Exact dimer ground states of a spin-(5/2, 5/2, 1) chain with one dimer and a lone spin per cell

Each cell n ∈ ℤ has spins aₙ, bₙ and cₙ of lengths 5/2, 5/2 and 1 (ħ = 1), in that order. With Tₙ = aₙ + bₙ,

H = D + λV, D = Σₙ 0.5 Tₙ², V = Σₙ [bₙ·Tₙ₊₁ + cₙ·Tₙ₊₁].

Singlets on these dimers have energy 0. Bracket the range −λ₋ ≤ λ ≤ λ₊ in which no state is lower.

Bounds are rounded outwards (lower ones down, upper ones up), but values after ≈ are rounded to the nearest. Percentages come from the printed bounds.

If C is a spin, or a sum of spins, outside a dimer of total spin T, and has length at most ℓ, then −r T²/2 ≤ C·T ≤ ℓ T²/2, with r = 1 for ℓ = ½ and ℓ + 1 otherwise, the triplet being the worst case. H ≥ 0 as long as each dimer's term in D pays for its terms in λV.

For λ > 0, the terms of V, grouped by dimer, obey (bₙ₋₁ + cₙ₋₁)·Tₙ ≥ −(9/2) Tₙ²/2, so λ₊ ≥ 2/9.

Any state with ⟨λV⟩ < 0 wins once |λ| > ⟨D⟩/|⟨V⟩|. Trial states that gained little or nothing are left out. As a product state that repeats every two cells, couple c₁ + b₂ (spin 7/2) with a₂ to total spin 1, pointing down, so that ⟨c₁·a₂⟩ = −45/14, ⟨a₂·b₂⟩ = −225/28, ⟨cᶻ₁⟩ = −9/14, ⟨bᶻ₂⟩ = −45/28 and ⟨aᶻ₂⟩ = 5/4; likewise c₂ + b₃ with a₃, pointing up. Per cell this has ⟨D⟩ = 5/7 and ⟨V⟩ = −505/392, so λ₊ ≤ 56/101 ≈ 0.5545. The best state of a finite run, with singlets and unpolarized lone spins elsewhere, gives λ₊ ≤ 1/2 on c₁a₂b₂ (total spin 0), 0.3097 on a₁…b₂ (0) and 0.3022 on c₁…b₃ (1). Matrix-product states of bond dimension χ give λ₊ ≤ 0.8779/3.0495 ≤ 0.2879 (χ = 8), 0.7259/2.6318 ≤ 0.2759 (χ = 16) and 0.7656/2.8019 ≤ 0.2733 (χ = 32). Sharing each term among its copies in a cluster, equally or optimally, gives these lower bounds on λ₊:

best cluster tried of each length | equal shares | optimized | short of 0.2733 by | time
b₁…b₂ | 0.222 | 0.222 | 19% | 0.04 s
b₁…c₂ | 0.222 | 0.222 | 19% | 0.08 s
c₁…b₃ | 0.193 | 0.228 | 17% | 2 s

So 0.228 ≤ λ₊ ≤ 0.2733. The lower bound comes from the row c₁…b₃, and the upper from the state with χ = 32, by separate certificates that are not printed.

For λ < 0, the terms of −V, grouped by dimer, obey −(bₙ₋₁ + cₙ₋₁)·Tₙ ≥ −(7/2) Tₙ²/2, so λ₋ ≥ 2/7.

As a product state that repeats every cell, point a₁, b₁, c₁ up. Per cell this has ⟨D⟩ = 15 and ⟨V⟩ = 35/2, so λ₋ ≤ 6/7 ≈ 0.8571. Finite runs give λ₋ ≤ 0.4238 on a₁…b₂ (total spin 2) and 0.3993 on c₁…b₃ (3). Matrix-product states give λ₋ ≤ 0.9071/2.5458 ≤ 0.3564 (χ = 8), 0.6662/1.9422 ≤ 0.3431 (χ = 16) and 0.6080/1.7876 ≤ 0.3402 (χ = 32). Clusters give these lower bounds on λ₋:

best cluster tried of each length | equal shares | optimized | short of 0.3402 by | time
b₁…b₂ | 0.285 | 0.285 | 16% | 0.04 s
a₁…b₂ | 0.211 | 0.2859 | 16% | 0.3 s
c₁…b₃ | 0.242 | 0.299 | 12% | 2 s

So 0.299 ≤ λ₋ ≤ 0.3402. The lower bound comes from the row c₁…b₃, and the upper from the state with χ = 32, by separate certificates that are not printed.